Temple's inequality for a quadratic-plus-quartic potential in two dimensions

(a) A particle in two dimensions has H = −∇² + V with V = r⁴/10 + r² (ħ²/2m = 1). E₀ is its lowest energy. Enclose E₀ from the mean and variance of H in simple states, with a proved bound on the next level.
(b) As in (a), with V = r⁴/2 + r².
(c) As in (a), with V = 2r⁴ + r².

Bounds are rounded outwards (lower ones down, upper ones up), and energy variances are rounded up. Gaps and percentages come from the rounded numbers as printed.

(a) The ground state has no node, so work among radial states. Here ∇²ψ = ψ″ + ψ′/r, with weight r.

Let E₁ be the next level in this sector. The harmonic potential V₀ = 16r²/9 has levels eₙ = (4/3)(4n + 2). Since
  V − V₀ + 14/9 = r⁴/10 − 7r²/9 + 14/9 = (7/72)(r² − 4)² + r⁴/360 ≥ 0
min–max gives E₁ ≥ 8 − 14/9 = 58/9.

If E₁ ≥ ρ, then (H − E₀)(H − ρ) ≥ 0, so a state of mean energy η < ρ and variance σ² gives Temple's bounds η − σ²/(ρ − η) ≤ E₀ ≤ η. Take ρ = 58/9.

For ψ = φ = e^(−3r²/5), (H − 12/5)ψ = (r⁴/10 − 11r²/25)φ. Averaging over the normalized φ², ⟨rⁿ⁺²⟩/⟨rⁿ⟩ = 5(n + 2)/12, so ⟨r²⟩ = 5/6, ⟨r⁴⟩ = 25/18, ⟨r⁶⟩ = 125/36 and ⟨r⁸⟩ = 625/54. Then
  (ψ, (H − 12/5)ψ) = ⟨r⁴/10 − 11r²/25⟩ = 5/36 − 11/30 = −41/180
  ‖(H − 12/5)ψ‖² = ⟨r⁸/100 − 11r⁶/125 + 121r⁴/625⟩ = 25/216 − 11/36 + 121/450 = 427/5400
so η = 12/5 − 41/180 = 391/180 and σ² = 427/5400 − (41/180)² = 881/32400. Thus E₀ ≥ 391/180 − (881/32400)/(58/9 − 391/180) > 2.1658.

So 2.1658 ≤ E₀ ≤ 2.1723, a gap of 0.30% of the zero-point energy. Numerically (uncertified) E₀ ≈ 2.16860. On the same scale the lower bound misses it by 0.13%, and the upper by 0.17%. By Eckart's inequality this state has a squared overlap of at least (ρ − η)/(ρ − E₀) ≥ (769/180)/(58/9 − 2.1658) ≥ 0.9984 with the true one.

(b) The harmonic potential V₀ = 9r²/4 has levels eₙ = (3/2)(4n + 2). Since
  V − V₀ + 4/5 = r⁴/2 − 5r²/4 + 4/5 = (1/2)(r² − 5/4)² + 3/160 ≥ 0
min–max gives E₁ ≥ 9 − 4/5 = 41/5.

Take ρ = 41/5.

For ψ = φ = e^(−3r²/4), (H − 3)ψ = (r⁴/2 − 5r²/4)φ. Averaging over the normalized φ², ⟨rⁿ⁺²⟩/⟨rⁿ⟩ = (n + 2)/3, so ⟨r²⟩ = 2/3, ⟨r⁴⟩ = 8/9, ⟨r⁶⟩ = 16/9 and ⟨r⁸⟩ = 128/27. Then
  (ψ, (H − 3)ψ) = ⟨r⁴/2 − 5r²/4⟩ = 4/9 − 5/6 = −7/18
  ‖(H − 3)ψ‖² = ⟨r⁸/4 − 5r⁶/4 + 25r⁴/16⟩ = 32/27 − 20/9 + 25/18 = 19/54
so η = 3 − 7/18 = 47/18 and σ² = 19/54 − (7/18)² = 65/324. Thus E₀ ≥ 47/18 − (65/324)/(41/5 − 47/18) = 3886/1509 > 2.5752.

For ψ = (1 + 3r²/8)φ with φ = e^(−r²), (H − 3)ψ = (3r⁶/16 − 5r⁴/8 + 3r²/8 − 1/2)φ. Averaging over the normalized φ², ⟨rⁿ⁺²⟩/⟨rⁿ⟩ = (n + 2)/4, so ⟨r²⟩ = 1/2, ⟨r⁴⟩ = 1/2, ⟨r⁶⟩ = 3/4, ⟨r⁸⟩ = 3/2, ⟨r¹⁰⟩ = 15/4 and ⟨r¹²⟩ = 45/4. Then
  ‖ψ‖² = ⟨9r⁴/64 + 3r²/4 + 1⟩ = 9/128 + 3/8 + 1 = 185/128
  (ψ, (H − 3)ψ) = ⟨9r⁸/128 − 3r⁶/64 − 31r⁴/64 + 3r²/16 − 1/2⟩ = 27/256 − 9/256 − 31/128 + 3/32 − 1/2 = −37/64
  ‖(H − 3)ψ‖² = ⟨9r¹²/256 − 15r¹⁰/64 + 17r⁸/32 − 21r⁶/32 + 49r⁴/64 − 3r²/8 + 1/4⟩ = 405/1024 − 225/256 + 51/64 − 63/128 + 49/128 − 3/16 + 1/4 = 273/1024
so η = 3 + (−37/64)/(185/128) = 13/5 and σ² = (273/1024)/(185/128) − (2/5)² = 181/7400. Thus E₀ ≥ 13/5 − (181/7400)/(41/5 − 13/5) > 2.5956.

So 2.5956 ≤ E₀ ≤ 2.6000, a gap of 0.17% of the zero-point energy. Numerically (uncertified) E₀ ≈ 2.59844. On the same scale the lower bounds 2.5752 and 2.5956 miss it by 0.89% and 0.11%, and the upper bounds 2.6112 and 2.6000 by 0.49% and 0.060%. By Eckart's inequality the last state has a squared overlap of at least (ρ − η)/(ρ − E₀) ≥ (28/5)/(41/5 − 2.5956) ≥ 0.99921 with the true one.

(c) The harmonic potential V₀ = 25r²/4 has levels eₙ = (5/2)(4n + 2). Since
  V − V₀ + 7/2 = 2r⁴ − 21r²/4 + 7/2 = 2(r² − 21/16)² + 7/128 ≥ 0
min–max gives E₁ ≥ 15 − 7/2 = 23/2.

Take ρ = 23/2.

For ψ = φ = e^(−7r²/6), (H − 14/3)ψ = (2r⁴ − 40r²/9)φ. Averaging over the normalized φ², ⟨rⁿ⁺²⟩/⟨rⁿ⟩ = 3(n + 2)/14, so ⟨r²⟩ = 3/7, ⟨r⁴⟩ = 18/49, ⟨r⁶⟩ = 162/343 and ⟨r⁸⟩ = 1944/2401. Then
  (ψ, (H − 14/3)ψ) = ⟨2r⁴ − 40r²/9⟩ = 36/49 − 40/21 = −172/147
  ‖(H − 14/3)ψ‖² = ⟨4r⁸ − 160r⁶/9 + 1600r⁴/81⟩ = 7776/2401 − 2880/343 + 3200/441 = 45344/21609
so η = 14/3 − 172/147 = 514/147 and σ² = 45344/21609 − (172/147)² < 0.73. Thus E₀ ≥ 514/147 − 0.73/(23/2 − 514/147) > 3.4053.

For ψ = (1 + 3r²/4)φ with φ = e^(−3r²/2), (H − 3)ψ = (3r⁶/2 − 4r⁴ + 13r²/4)φ. Averaging over the normalized φ², ⟨rⁿ⁺²⟩/⟨rⁿ⟩ = (n + 2)/6, so ⟨r²⟩ = 1/3, ⟨r⁴⟩ = 2/9, ⟨r⁶⟩ = 2/9, ⟨r⁸⟩ = 8/27, ⟨r¹⁰⟩ = 40/81 and ⟨r¹²⟩ = 80/81. Then
  ‖ψ‖² = ⟨9r⁴/16 + 3r²/2 + 1⟩ = 1/8 + 1/2 + 1 = 13/8
  (ψ, (H − 3)ψ) = ⟨9r⁸/8 − 3r⁶/2 − 25r⁴/16 + 13r²/4⟩ = 1/3 − 1/3 − 25/72 + 13/12 = 53/72
  ‖(H − 3)ψ‖² = ⟨9r¹²/4 − 12r¹⁰ + 103r⁸/4 − 26r⁶ + 169r⁴/16⟩ = 20/9 − 160/27 + 206/27 − 52/9 + 169/72 = 107/216
so η = 3 + (53/72)/(13/8) = 404/117 and σ² = (107/216)/(13/8) − (53/117)² < 0.0997. Thus E₀ ≥ 404/117 − 0.0997/(23/2 − 404/117) > 3.4406.

So 3.4406 ≤ E₀ ≤ 3.4530, a gap of 0.36% of the zero-point energy. Numerically (uncertified) E₀ ≈ 3.44837. On the same scale the lower bounds 3.4053 and 3.4406 miss it by 1.2% and 0.23%, and the upper bounds 3.4966 and 3.4530 by 1.4% and 0.13%. By Eckart's inequality the last state has a squared overlap of at least (ρ − η)/(ρ − E₀) ≥ (1883/234)/(23/2 − 3.4406) ≥ 0.9984 with the true one.